Moment hierarchy for the spin-1 Heisenberg model on the line graph of the hyperhoneycomb lattice, J = (1, 1)

Spins 1 sit on the infinite line graph of the hyperhoneycomb lattice (a site on each of its bonds, with two sites joined if those bonds meet). Its 3D cell has six sites (A1 to A4, B1, B2), and B2(0,−1,0) is B2 shifted by (0,−1,0) cells. Each cell's twelve bonds form two symmetry classes:
class 1, J₁ = 1: A1–B1, A1–B2, A2–B1, A2–B2(0,−1,0), A3–B1, A3–B2(1,0,−1), A4–B1, A4–B2(0,0,−1) (making a connected net)
class 2, J₂ = 1: A1–A2, A1–A2(0,1,0), A3–A4, A3–A4(1,0,0) (making chains)
H = Σ J Sᵢ·Sⱼ counts each bond once, with ħ = 1. Bound the ground-state energy per site, e.

Bounds and proved ranges are rounded outwards (lower ends down, upper ends up), and a tiny safety margin can shift even round values. Gaps and percentages come from the printed numbers.

Let c₁, c₂ be the means of ⟨S·S⟩ over each class. Then e = (4/3)c₁ + (2/3)c₂. Squares give a first bound. Their four-spin terms cancel by S×S = iS, and an unbonded pair is given its extreme S·S.
Let S be A1's spin, and L₁ the sum over B1, B2 and L₂ the sum over A2, A2(0,1,0). For U = −4S − L₁ − L₂ + iS×(L₁ + L₂) and V = 4 + S·(L₁ + L₂),
  0 ≤ U†·U + V² = 48 + 21S·L₁ + 21S·L₂ + 3L₁² + 6L₁·L₂ + 3L₂².
On average S·L₁ = 2c₁, S·L₂ = 2c₂, L₁² ≤ 6, L₁·L₂ ≤ 2 + 2c₁ and L₂² ≤ 6, so 54c₁ + 42c₂ ≥ −96.
Let S be B1's spin, and L₁ the sum over A1, A2, A3, A4. For U = −4S − L₁ + iS×L₁ and V = 4 + S·L₁,
  0 ≤ U†·U + V² = 48 + 21S·L₁ + 3L₁².
On average S·L₁ = 4c₁ and L₁² ≤ 16 + 4c₂, so 84c₁ + 12c₂ ≥ −96.
Multiplying by 1/72 and 0.006944 and adding gives e ≥ −1.99996 + R, with the remainder R = 0.00004 c₁ + 0.000006 c₂ (rounded away from zero). Since c₁ ≥ −2 and c₂ ≥ −2, R ≥ −0.0001. So e ≥ −2.0001.

Any state bounds e from above. These repeat a unit along the given cell vectors, perhaps with commuting or disjoint gates on top, so that interval arithmetic can evaluate them on the infinite lattice.
optimized unit | repeated by | e ≤
six unentangled spins | (1,0,0) (0,1,0) (0,0,1) | −1 + 10⁻⁶
six spins with 12 commuting gates exp(−iθSᶻSᶻ), one a bond, in local axes | (1,0,0) (0,1,0) (0,0,1) | −1.2568
two 9-site clusters | (1,2,0) (1,−1,0) (0,1,−1) | −1.2243
two 9-site and one 6-site cluster joined by six 3-site gates | (2,−1,0) (1,1,−1) (0,2,0) | −1.3454

The matrix ⟨P†Q⟩ over any list of operators is positive semidefinite in every state. A ground state averaged over symmetries keeps its energy, so entries can be equated under translations and 16 point operations, and many vanish or coincide by spin symmetries and time reversal. Optimizing over the remaining entries, or moments, is a semidefinite program, whose dual certificate is verified in interval arithmetic. Lists are centred on A1 and B1, with 1 included, and reach is the sum of an operator's sites' distances from the centre, in bonds. For example, with A1, B1, A2 as sites 0 to 2, the matrix's real part, summed over components, includes
P \ Q | S₀ | S₁ | S₂ | iS₀×S₁ | iS₀×S₂
S₀ | 2 | c₁ | c₂ | −c₁ | −c₂
S₁ | c₁ | 2 | c₁ | c₁ | 0
S₂ | c₂ | c₁ | 2 | 0 | c₂
iS₀×S₁ | −c₁ | c₁ | 0 | 4 − c₁ − ⟨(S₀·S₁)²⟩ | 2c₁ − Re⟨(S₀·S₁)(S₀·S₂)⟩
iS₀×S₂ | −c₂ | 0 | c₂ | 2c₁ − Re⟨(S₀·S₁)(S₀·S₂)⟩ | 4 − c₂ − ⟨(S₀·S₂)²⟩

rung | operators added (how many at each centre) | moments | e ≥ | relative gap to −1.3454 | uncertified c₁, c₂ | seconds
1 | Sᵢ to reach 1 (5+5) | 6 | −2.0001 | 49% | −1.00, −1.00 | <0.1
2 | Sᵢ to reach 4 (61+61) | 130 | −2.0001 | 49% | −1.00, −1.00 | <0.1
3 | Sᵢ·Sⱼ on bonds to reach 4 (18+18) | 177 | −2.0001 | 49% | −1.00, −1.00 | <0.1
4 | Sᵢ×Sⱼ on bonds to reach 5 (34+34) | 365 | −1.5900 | 18% | −0.80, −0.80 | 0.2
5 | rank-2 SᵢSⱼ on bonds to reach 4 (18+18) | 365 | −1.5900 | 18% | −0.80, −0.80 | 0.2
6 | products of spins two steps apart to reach 3 (60+60) | 759 | −1.5791 | 17% | −0.79, −0.79 | 0.5
7 | three-spin products to reach 3 (56+56) | 1359 | −1.5031 | 12% | −0.75, −0.75 | 2
8 | Sᵢ·Sⱼ on bonds to reach 6 (42+42); rank-2 SᵢSⱼ on bonds to reach 5 (34+34); products of spins two steps apart to reach 6 (252+252); three-spin products to reach 5 (104+104) | 4326 | −1.5010 | 12% | −0.75, −0.75 | 29
Rank 2 is the symmetric traceless part of the tensor product, and pairs two steps apart get all three products. Three-spin products live on connected triples, as Sᵢ(Sⱼ·Sₖ) and Sᵢ·(Sⱼ×Sₖ).

Starting from rung 7's −1.5031, each group of operators is either dropped or extended by one shell, and the extensions' gains were used to choose rung 8:
operators | e ≥ if dropped | next reach (how many) | moments | e ≥ if extended
Sᵢ | −1.5276 | 5 (119+117) | 1856 | −1.5031
Sᵢ·Sⱼ on bonds | −1.5182 | 5 (34+34) | 1471 | −1.5030
Sᵢ×Sⱼ on bonds | −1.5646 | 6 (42+42) | 1473 | −1.5031
rank-2 SᵢSⱼ on bonds | −1.5032 | 5 (34+34) | 1471 | −1.5031
products of spins two steps apart | −1.5100 | 4 (108+108) | 1741 | −1.5029
three-spin products | −1.5791 | 4 (88+88) | 1886 | −1.5025
Dropping three-spin products costs most, 0.076 or 48% of that rung's gap. Of the extensions that were run, that of three-spin products gains most, 0.0006 or 0.38% of that rung's gap.

Rung 8 raises the −2.0001 worked out above to −1.5010, with a separate certificate that isn't printed. So −1.5010 ≤ e ≤ −1.3454, which is 0.3454 to 0.5010 below the unentangled state's −1. Diagonalizing 12 sites with periods (1,1,0) (1,0,−1) (1,−1,0) gives an uncertified −1.4684. Minimizing and maximizing a mean under rung 7 and e ≤ −1.3454 bounds it too.
symmetry-averaged mean | rung 8, uncertified | best trial state | proved range
c₁ | −0.750 | −0.671 | −1.009 to −0.381
c₂ | −0.750 | −0.676 | −1.257 to −0.001
S·S on A1–B1(0,1,0) (2 steps) | 0.245 | not run | −0.660 to 0.966
S·S on A1–A3 (2 steps) | 0.245 | not run | −0.061 to 0.590
S·S on A1–A3(−1,0,0) (3 steps) | −0.119 | not run | −0.749 to 0.635
S·S on A1–B1(0,−1,0) (3 steps) | −0.121 | not run | ≥ −1.337
S·S on A1–B1(1,0,0) (4 steps) | 0.063 | not run | not run

At other values of J₂, rung 7 and a state with commuting gates, its repeating unit and angles chosen afresh for each row, give these bounds, beside the rung's uncertified means:
J₂ | e ≥ | e ≤ | relative gap | c₁ | c₂ | S·S on A1–B1(0,1,0)
0.25 | −1.4703 | −1.4172 | 3.7% | −1.22 | 0.90 | −0.73
0.5 | −1.3462 | −1.2622 | 6.7% | −1.04 | 0.14 | −0.15
0.75 | −1.3955 | −1.1880 | 17% | −0.85 | −0.53 | 0.22
1.25 | −1.6430 | −1.3831 | 19% | −0.66 | −0.92 | 0.29
1.5 | −1.8073 | −1.5383 | 17% | −0.57 | −1.05 | 0.30
2 | −2.1863 | −1.8933 | 15% | −0.43 | −1.21 | 0.28